A donor in a parabolic wire

The confinement has ω_x = 0.2 and ω_y = 0.2. In effective atomic units and without spin, H = ½p² + 0.02x² + 0.02y² − 1/r. Enclose E, the lowest level with L_z = m = 1 and odd parity under z → −z, in the 3D continuum.

Bounds, including intermediate ones, are rounded outwards (lower ones down, upper ones up). Gaps and percentages come from the printed numbers.

Expanded, H = H₀ − 1/r with H₀ = ½p² + 0.02ρ², where ρ² = x² + y². Its transverse frequency is 0.2. Its spectrum in the sector starts at E₀ = 2·0.2 = 0.4.

Dropping the harmonic terms leaves the Coulomb level n = 3, so E ≥ −1/18. The tangent 0.02ρ² ≥ 0.1873 − 0.43875/ρ² turns |m| = 1 into 0.35 and n into 2.35, so E ≥ 0.0967. Giving 0.225p² to the attraction puts its level n = 3 at −(1/18)/0.45. Then H₀ − 0.225p² starts at 0.4·√0.55 ≥ 0.2966. Together, E ≥ 0.1731. From above, the trial function r² e^(−λr) with nℓ = 3d has ⟨H⟩ = 0.5λ² − (1/3)λ + 0.16/λ², and λ = 0.85 gives E ≤ 0.2994.

To prove E ≥ ε, show that H − ε has no negative eigenvalue. For a share t of the kinetic energy, write H − ε = [t(p² + λ²)/2 − 1/r] + W. The bracket is diagonal in the Sturmians, which are Coulomb functions with the common exponent λ and ⟨1/r⟩ = 1. Its entries are tλn − 1, with n = radial nodes + ℓ + 1, so only the first few are negative. If W ≥ 0, then W ≥ WP(PWP)⁻¹PW for any projector P (Aronszajn), and with P on a few Sturmians that leaves a finite matrix. For one function φ, with w = ⟨s, Wφ⟩ on each Sturmian s, the determinant changes sign, so that one negative eigenvalue is lifted, if ⟨φ, Wφ⟩ + Σw²/(tλn − 1) < 0. Sturmians left out of a table have w = 0.

Take t = 0.31, λ = 0.9 and ε = 0.203. Then H₀ − 0.155p² starts at 0.4·√0.69 ≥ 0.33226. That is at least ε + tλ²/2 = 0.32855, so W ≥ 0. For the single Sturmian φ with nℓ = 3d,
  Wφ = [1.863/r − 0.608 + 0.02ρ²]φ.
The table has each operator's element between s and φ at λ = 1. By scaling, w is their sum with the weights −0.608/0.9 ≈ −0.67556 and 0.02/0.9³ ≈ 0.027435, plus 1.863 for s = φ.
s (nℓ) | overlap | ρ² | w | tλn − 1 | w²/(tλn − 1)
3d | 3 | 24 | 0.4948 | −0.163 | −1.502
4d | −√6/2 | −12√6 | 0.02097 | 0.116 | 0.0038
5d | 0 | 24√21/7 | 0.4311 | 0.395 | 0.4705
5g | 0 | −30√14/7 | −0.4399 | 0.395 | 0.4899
6d | 0 | −6√14/7 | −0.08799 | 0.674 | 0.01149
6g | 0 | 6√35/7 | 0.1391 | 0.674 | 0.02871
The last column and ⟨φ, Wφ⟩ = 0.4948 add up to −0.0028 < 0. That lifts the bracket's only negative entry, so E ≥ 0.203.

Now P takes all Sturmians with n ≤ N. The upper bound is Rayleigh–Ritz's in the same shells, with its own λ, and both are checked in interval arithmetic.
N | functions | λ | t | lower | upper | gap/binding | seconds, given λ
3 | 1 | 0.95 | 0.29 | 0.204 | 0.300 | 0.60 | 0.008
4 | 2 | 1.2 | 0.205 | 0.207 | 0.283 | 0.47 | 0.01
5 | 4 | 1 | 0.24 | 0.224 | 0.252 | 0.17 | 0.008
7 | 9 | 1 | 0.23 | 0.2338 | 0.2419 | 0.050 | 0.009
9 | 16 | 1.2 | 0.174 | 0.2378 | 0.23987 | 0.013 | 0.01
12 | 30 | 1.2 | 0.173 | 0.23881 | 0.23923 | 0.0026 | 0.01
16 | 56 | 1.2 | 0.173 | 0.239060 | 0.2390866 | 1.7e-4 | 0.02
22 | 110 | 1.5 | 0.12 | 0.23907616 | 0.23907696 | 5.0e-6 | 0.02
30 | 210 | 1.5 | 0.12 | 0.2390767726 | 0.2390767788 | 3.9e-8 | 0.06
The binding energy obeys 0.1609232212 ≤ E₀ − E ≤ 0.1609232274, and relative gaps use its lower end. The earlier lower bounds fall short of the best upper one by 183% (free atom), 88% (tangent), 41% (shared kinetic energy) and 22% (one-function projection). For a host like InAs (mass 0.023, permittivity 15) the energy unit is 2.78 meV, so this level lies about 0.447 meV below E₀.

Keeping only the lowest angular momenta, at N = 16 and the same λ, with t searched afresh:
max ℓ | its weight in ψ at N = 30 (uncertified) | lower | upper
2 | 0.8244 | 0.210 | 0.278
4 | 0.1454 | 0.2305 | 0.2477
6 | 0.0247 | 0.2368 | 0.2413
8 | 0.0044 | 0.23845 | 0.23963
10 | 8.3e-4 | 0.23890 | 0.23922

The best Ritz function's moments (uncertified), with the first trial's in brackets, are ⟨1/r⟩ ≈ 0.231 (0.283), ⟨ρ²⟩ ≈ 8.86 (11.1) and ⟨z²⟩ ≈ 18.7 (8.30).

Other levels, bounded the same way:
sector | level | lower | upper | level − E ≥ | ≤
m = 0, even in z | 1 | −0.46461 | −0.46460 | −0.70369 | −0.70367
m = 0, odd in z | 1 | −0.01428 | −0.01425 | −0.25336 | −0.25332
m = 1, even in z | 1 | 0.07864 | 0.07865 | −0.16044 | −0.16042

The sector's lowest level of H + gρ² is concave in g, and its slope is the mean ⟨ρ²⟩. So the chords between lower bounds at ±g and E ≤ 0.2390767788 enclose that mean.
g | lower at g | lower at −g | mean ≥ | ≤
0.006 | 0.2890801150 | 0.1817138754 | 8.3 | 9.6
0.0006 | 0.2443573793 | 0.2337244364 | 8.80 | 8.93
0.00006 | 0.2396080112 | 0.2385448168 | 8.853 | 8.867